Three strictly correlated electrons in a row of two model atoms

On a continuous line, the density ρ is a sum of normalized peaks, with weights 1.5 for exp(−|x|) and 1.5 for exp(−2|x − 4|). Pairs at distance d repel with w = 1/d. V is the least mean repulsion of any plan, a joint distribution of the three positions with density ρ.

Bounds on the repulsion are rounded outwards (lower ones down, upper ones up), but the terms of a sum to the nearest. Gaps come from the printed numbers.

Let N(x) be the mean number to the left of x. For falling, convex w, Seidl's plan is optimal (Colombo, De Pascale and Di Marino): draw t uniformly from (0, 1), and put the electrons where N(x) = t, t + 1 and t + 2. It keeps the count in every interval as steady as whole numbers allow. Here the electrons' territories meet at x = 0.40 and 3.81.

To bound its energy, cut t into K equal slices. Since w is convex, a pair's mean repulsion in a slice is at least w at its mean distance (Jensen), and at most the chord of w there, drawn across all distances that the positions' ranges allow (w at the least, if they are unbounded). For K = 5, with the chords from unrounded positions:
t | ranges of the positions | mean positions | repulsion ≥ | ≤
0 to 0.2 | −∞ to −1.32, 0.40 to 0.91, 3.81 to 3.98 | −2.32, 0.64, 3.90 | 0.338 + 0.161 + 0.307 ≥ 0.80 | 1.09
0.2 to 0.4 | −1.32 to −0.63, 0.91 to 1.91, 3.98 to 4.12 | −0.94, 1.34, 4.05 | 0.439 + 0.200 + 0.369 ≥ 1.00 | 1.10
0.4 to 0.6 | −0.63 to −0.22, 1.91 to 3.13, 4.12 to 4.33 | −0.41, 2.61, 4.22 | 0.331 + 0.216 + 0.621 ≥ 1.16 | 1.33
0.6 to 0.8 | −0.22 to 0.07, 3.13 to 3.58, 4.33 to 4.68 | −0.07, 3.38, 4.48 | 0.290 + 0.220 + 0.909 ≥ 1.41 | 1.55
0.8 to 1 | 0.07 to 0.40, 3.58 to 3.81, 4.68 to ∞ | 0.23, 3.70, 5.20 | 0.288 + 0.201 + 0.667 ≥ 1.15 | 1.68

Averaging over the slices, with the last upper bound standing for V in gap/V:
K | V ≥ | V ≤ | gap/V | time
1 | 1.01 | no bound | – | 0.01 s
2 | 1.09 | 2.53 | 127% | <0.01 s
5 | 1.104 | 1.350 | 22% | 0.03 s
20 | 1.1304 | 1.1520 | 1.9% | 0.05 s
100 | 1.13268 | 1.13454 | 0.16% | 0.2 s
500 | 1.132890 | 1.133101 | 0.019% | 1 s

The dual certificate is the Kantorovich potential u, whose slope at x is the leftward force from the other electrons when one is at x. With u(−∞) = 0, uncertified and from unrounded positions:
x | ρ | N(x) | the others | u′ | u
−4 | 0.014 | 0.014 | 0.4, 3.8 | 0.07 | 0.35
−3 | 0.037 | 0.037 | 0.5, 3.8 | 0.10 | 0.44
−2 | 0.10 | 0.102 | 0.6, 3.9 | 0.17 | 0.57
−1 | 0.28 | 0.276 | 1.2, 4.0 | 0.25 | 0.79
0 | 0.75 | 0.750 | 3.5, 4.6 | 0.13 | 0.97
1 | 0.28 | 1.226 | −1.2, 4.0 | −0.10 | 0.99
2 | 0.13 | 1.412 | −0.6, 4.1 | 0.07 | 0.96
3 | 0.24 | 1.564 | −0.3, 4.3 | 0.51 | 1.21
4 | 1.5 | 2.236 | −1.2, 1.0 | −0.15 | 1.71
5 | 0.21 | 2.893 | 0.2, 3.7 | −0.64 | 1.03
6 | 0.029 | 2.984 | 0.4, 3.8 | −0.24 | 0.63

Moving the peaks, with their shapes fixed (K = 200):
centres | V ≥ | V ≤
0, 2 | 1.73121 | 1.73206
0, 3 | 1.34990 | 1.35068
0, 6 | 0.92081 | 0.92146
0, 8 | 0.82423 | 0.82489